A wire network of four cells at flux 2/5 per square

1 · ·
2 3 4
2 2 ·

Equal digits mark the unit squares of one cell, and thin wires follow the cells' outlines. With f = 2/5 flux quanta per square, bound the lowest eigenvalue λ of (−i d/ds − a)², where a is the vector potential along a wire and junctions are Kirchhoff. In a superconductor, λ sets the Little–Parks shift of Tc.

Bounds are rounded outwards (lower ones down, upper ones up). Percentages come from the printed bounds.

From the picture's lower left corner, the junctions are at A(0, 2), B(1, 2), C(2, 2), D(2, 1). A ring of length P whose flux is δ from an integer costs at least (2πδ/P)². Share out each wire's kinetic energy among rings:

cells enclosed | wires | P | flux | level | share | share×level ≥
1 | AB AB′ | 4 | 2/5 | π²/25 | 1/4 | 0.0986
3 | BC BD CD | 4 | 2/5 | π²/25 | 1/4 | 0.0986
4 | CD CD′ | 4 | 2/5 | π²/25 | 1/4 | 0.0986
1, 2 | AB′ AD BD | 10 | 8/5 | 4π²/625 | 1/2 | 0.0315
2, 3 | AB AD BC CD | 8 | 8/5 | π²/100 | 1/2 | 0.0493

No wire's shares may exceed 1 in all, and each wire collects share×level from every ring through it. The phase θ is for later.

wire | cells beside it | ℓ | θ = 2πf∫x dy | share used | cost per probability
AB | 1, 2 | 1 | 0 | 3/4 | 0.0986 + 0.0493 = 0.1479
AB′ | 1 | 3 | −4π/5 | 3/4 | 0.0986 + 0.0315 = 0.1301
AD | 2 | 5 | 8π/5 | 1 | 0.0315 + 0.0493 = 0.0808
BC | 3 | 1 | 0 | 3/4 | 0.0986 + 0.0493 = 0.1479
BD | 2, 3 | 2 | −4π/5 | 3/4 | 0.0986 + 0.0315 = 0.1301
CD | 3, 4 | 1 | −8π/5 | 1 | 0.0986 + 0.0986 + 0.0493 = 0.2465
CD′ | 4 | 3 | −12π/5 | 1/4 | 0.0986

The cheapest wire bounds the whole, so λ ≥ 0.0808, set by AD. From above, London's trial state has constant modulus. If its phase winds (0, 1, 1, 0) times around the cells, its loop currents 2πj obey Kirchhoff's equations, with lengths as resistances and winding − flux as the source:

4j₁ − j₂ = −2/5
−j₁ + 8j₂ − 2j₃ = 1 − 6/5
−2j₂ + 4j₃ − j₄ = 1 − 2/5
−j₃ + 4j₄ = −2/5

Thus j ≈ (−0.1012, −0.0050, 0.1307, −0.0673), and Σj×(right side) ≈ 0.1468. Times 4π², over the total length 16, this gives λ ≤ 0.3623. The windings (0, 1, 0, 1) give the next-lowest value, 0.4313.

Solving on each wire gives an exact count. The levels below k² number Σ⌊kℓ/π⌋ plus the negative pivots of the Hermitian matrix with diagonal Σ cot kℓ and off-diagonals −Σexp(iθ)/sin kℓ.

Here every kℓ is below π, so only the pivots count.

k | pivots, A to D | count
0.4488 | 1.51, 3.49, 2.86, 0.0029 | 0
0.4489 | 1.51, 3.49, 2.86, −0.0035 | 1

The count gives 0.201421 ≤ λ ≤ 0.201512. The rings reach 40% of that upper bound, and London's exceeds it by 80%.

The three methods at this and other fields:

flux f | rings' bound, best shares | λ | London's bound | windings
1/12 | 0.0324 | 0.0531 to 0.0532 | 0.0551 | (0, 0, 0, 0)
1/6 | 0.0593 | 0.104 to 0.105 | 0.108 | (0, 1, 0, 0)
1/4 | 0.0593 | 0.116 to 0.117 | 0.142 | (0, 1, 0, 0)
1/3 | 0.0618 | 0.177 to 0.178 | 0.286 | (0, 1, 0, 0)
2/5 | 0.0866 | 0.201421 to 0.201512 | 0.363 | (0, 1, 1, 0)
5/12 | 0.0651 | 0.205 to 0.206 | 0.369 | (0, 1, 1, 0)
1/2 | 0.143 | 0.214 to 0.215 | 0.413 | (0, 2, 0, 1)